How much charge puts NeN¹⁶⁺'s 2pπ level at −200/9?

An electron in ℝ³ has H = −½Δ − λ(10/r_A + 7/r_B) in atomic units, with A and B fixed 0.3 apart. 2pπ is the lowest level with axial angular momentum 1. We enclose the coupling λ at which its energy is −200/9.

Bounds are rounded outwards (lower ones down, upper ones up), and the denominator ⟨P·WP⟩ is rounded down. Gaps come from the printed bounds.

Put ξ = (r_A+r_B)/0.3, η = (r_B−r_A)/0.3 and ψ = (x+iy)e^(−ξ)P(ξ,η), with AB along z. Times 2r_Ar_B, the equation becomes LP = λWP, with W = 5.1ξ + 0.9η ≥ 4.2 and
LP = −(ξ²−1)(P_ξξ − 2P_ξ) − 4ξ(P_ξ − P) − (1−η²)(P_ηη − P) + 4ηP_η.
L is symmetric for the weight [(ξ²−1)(1−η²)]e^(−2ξ), under which ξ and η are independent, with ⟨ξ⟩ = 13/6, ⟨ξ²⟩ = 16/3, ⟨ξ³⟩ = 15, ⟨ξ⁴⟩ = 289/6, ⟨η²⟩ = 1/5, ⟨η⁴⟩ = 3/35, ⟨η⁶⟩ = 1/21 and ⟨η⁸⟩ = 1/33.

λ is the lowest eigenvalue of this problem, and Temple's bound needs a floor ρ under the second. The values of 1/λ are the eigenvalues of the attraction relative to −½Δ + 200/9. For one charge Z they are (3/20)Z times 1/2 (once), 1/3, 1/4, …, from hydrogen's levels at m = 1. By Weyl's inequality, the sum's second is at most A's second plus B's first. So 1/λ₂ ≤ (3/2)(1/3) + (21/20)(1/2), and ρ = 40/41 will do. Adding the two top ones already gives λ ≥ 40/51.

L acts as
L(1) = 1 + 4ξ − η²,
L(η) = 5η + 4ξη − η³,
L(ξη²) = −2ξ − 2η² + 7ξη² + 6ξ²η² − ξη⁴,
L(ξ) = −2 − 3ξ + 6ξ² − ξη²,
so P = 18 + ξ + 4η + ξη² has LP = 16 + 67ξ + 20η + 6ξ² + 16ξη − 20η² + 6ξη² − 4η³ + 6ξ²η² − ξη⁴ and WP = 91.8ξ + 16.2η + 5.1ξ² + 21.3ξη + 3.6η² + 5.1ξ²η² + 0.9ξη³.
Then ⟨P·LP⟩/⟨P·WP⟩ ≈ 4206.184/4934.634, the mean, is between 0.85238 and 0.85239, so λ ≤ 0.85239. The residual f = LP − 0.85WP is
16 − 11.03ξ + 6.23η + 1.665ξ² − 2.105ξη − 23.06η² + 6ξη² − 4η³ + 1.665ξ²η² − 0.765ξη³ − ξη⁴.
Averaged over η, f² is about 158.25 − 241.41ξ + 142.81ξ² − 38.811ξ³ + 4.1187ξ⁴, and its exact coefficients give ⟨f²⟩ ≤ 13.1. The variance is at most ⟨f²/W⟩/⟨P·WP⟩, and W ≥ 4.2 puts that under 13.1/(4.2×4934.634) ≤ 0.000633. Temple's bound, mean − variance/(ρ − mean), is λ ≥ 0.85238 − 0.000633/(40/41 − 0.85239) ≥ 0.8472.

Goerisch's device recovers what W ≥ 4.2 wastes: for any polynomial w, ⟨f²/W⟩ ≤ 2⟨fw⟩ − ⟨Ww²⟩ + ⟨(f−Ww)²⟩/4.2. From 3.12 at w = 0, the best w of degrees (0,1) in ξ and η gives 2.90 (λ ≥ 0.84761), (1,2) gives 1.47 (λ ≥ 0.84996), (1,4) gives 1.41 (λ ≥ 0.85006), (2,6) gives 1.06 (λ ≥ 0.85063) and (4,8) gives 0.953 (λ ≥ 0.85081).

At w = 0, dropping any term but the 18 from 18 + ξ + 4η + ξη² leaves [0.828, 0.856] without 4η, [0.840, 0.853] without ξη² and [0.841, 0.854] without ξ.

Lehmann's method maximizes Temple's bound over all P of given degrees in ξ and η, still with ρ = 40/41. The small w has the same degrees as P, and the large w, which the gap refers to, one more in ξ and two more in η. Each row raises whichever degree turns out to help more.
degrees | λ ≥ (small w) | λ ≥ (large w) | λ ≤ | gap/λ | time
(0,0) | 0.814 | 0.836 | 0.857 | 2.5% | 1 ms
(1,0) | 0.826 | 0.843 | 0.856 | 1.5% | 2 ms
(1,1) | 0.8421 | 0.8480 | 0.8529 | 0.57% | 4 ms
(1,2) | 0.85105 | 0.85161 | 0.85227 | 0.077% | 7 ms
(2,2) | 0.85189 | 0.85205 | 0.85223 | 0.021% | 20 ms
(3,2) | 0.852022 | 0.852128 | 0.852216 | 0.010% | 30 ms
(3,3) | 0.852169 | 0.852188 | 0.852212 | 0.0028% | 40 ms
(4,3) | 0.8521951 | 0.8522025 | 0.8522104 | 0.00093% | 70 ms
(5,3) | 0.8522007 | 0.8522058 | 0.8522103 | 0.00053% | 0.2 s

By scaling, charges 10 and 7 at the distance 0.3λ have the energy (−200/9)/λ². By the virial theorem, distance times energy falls as they part, so NeN¹⁶⁺ at 0.3 has 2pπ below (−200/9)/0.852211 ≤ −26.07.